Bounds on ground-state correlations in the spinless t–V model on the anisotropic triangular lattice at n = 1/2

Spinless fermions move on an infinite two-dimensional lattice. The bond vectors, in the lattice basis, are of two types:
  α (sides): (1,0), (0,1), with t = 1, V = 1
  β (one diagonal): (1,1), with t = 0.7, V = 0.7
Each site has six bonds.

  H = Σ_bonds [−t T_ij + V q_i q_j],

with T_ij = c†_i c_j + h.c. and q_i = n_i − ½. There are n = 1/2 fermions per site, and e is the ground-state energy per site. What can be proved about ⟨q(00) q(01)⟩ and ⟨T(00,01)⟩ and about other local means, in any ground state averaged over the translations and point symmetries of H? Sites are named by position, so 10 is the site at (1,0).

Bounds and proved ranges are rounded outwards (lower ends down, upper ends up), and a tiny safety margin can shift even round values. Percentages and ratios come from the printed numbers.

The state's expectation values (moments) have the given density, and obey four more kinds of constraint. Minimizing and maximizing a mean over all symmetric moments that do so is a semidefinite program, whose dual certifies the range.

Positivity: ⟨O†O⟩ ≥ 0 for every O on one bond, and for all linear combinations of the following. Operators are taken from windows: those of radius 0 to 2, counted in bonds, around the sites 00 01 10 11 hold 4, 14 and 30 sites. The largest supplies c_i. That of radius 1 supplies n_i; c†_i c_j; c_i c_j; q_i c_j. Here a pair i, j is a bond. Adjoints are included. Positivity is also imposed for all O on the sites 00 01 10 11 12 21 22. These involve 800 moments and give e ≥ −1.0659.

Energy: a ground state lies below every trial state. Uncorrelated sites, filled at random, have energy 0. A Hartree–Fock state with about equal densities on all sites gives e ≤ −0.9790. Separate strips holding 13/15 of the bonds, in matrix-product states of bond dimension 50, give e ≤ −0.9231. So the moments' energy is held below −0.9790.

Stationarity: ⟨[H, O]⟩ = 0 for every number-conserving O. A search among O of low degree gave seven independent equations with no new moments, raising the bound to −1.0641.

Stability: the state is a ground state of H − μN for some chemical potential μ, so ⟨O†[H − μN, O]⟩ ≥ 0. This is imposed for linear combinations of one-site operators from the window of radius 1. Since μ is unknown, they have to conserve N. For Hermitian O it is the sum rule ⟨[O, [H, O]]⟩ ≥ 0:
  O = q(00) gives 4⟨T(00,01)⟩ + 1.4⟨T(00,11)⟩ ≥ 0.

The table has the proved ranges as constraints are added, and then as some are weakened again.
constraints | ⟨q(00) q(01)⟩ | ⟨T(00,01)⟩ | seconds
single bonds and energy | −0.250 to 0.150 | −0.199 to 1.000 | <0.1
positivity and energy | −0.144 to −0.010 | 0.253 to 0.421 | 10
+ stationarity | −0.124 to −0.012 | 0.256 to 0.421 | 11
+ stability | −0.124 to −0.012 | 0.256 to 0.421 | 11
no energy ceiling | −0.187 to 0.250 | −0.032 to 0.421 | 8
no energy ceiling and no stability | −0.187 to 0.250 | −0.421 to 0.421 | 7
For ⟨q(00) q(01)⟩, stationarity narrows the range by 16%. With no ceiling it is 3.9 times as wide. For ⟨T(00,01)⟩, stationarity narrows the range by 1.8%. With no ceiling it is 2.7 times as wide, and there stability cuts 46% of the range.

With all constraints, the proved ranges are these, beside uncertified values.
mean | bonds apart | proved range | best trial state
⟨T(00,01)⟩ | 1 | 0.256 to 0.421 | 0.369
⟨T(00,11)⟩ | 1 | −0.007 to 0.467 | 0.234
⟨T(00,21)⟩ | 2 | −0.220 to 0.026 | −0.126
⟨T(00,20)⟩ | 2 | −0.273 to 0.118 | −0.111
⟨T(00,22)⟩ | 2 | −0.347 to 0.189 | −0.113
⟨T(01,10)⟩ | 2 | −0.311 to 0.129 | −0.094
⟨q(00) q(01)⟩ | 1 | −0.124 to −0.012 | −0.034
⟨q(00) q(11)⟩ | 1 | −0.101 to 0.080 | −0.014
⟨q(00) q(22)⟩ | 2 | −0.147 to 0.146 | −0.003
⟨q(00) q(21)⟩ | 2 | −0.111 to 0.110 | −0.004
⟨q(00) q(20)⟩ | 2 | −0.105 to 0.119 | −0.003
⟨q(01) q(10)⟩ | 2 | −0.099 to 0.118 | −0.002

The energy itself is known to 8.7% of the 0.9790 gained over the uncorrelated sites: −1.0641 ≤ e ≤ −0.9790.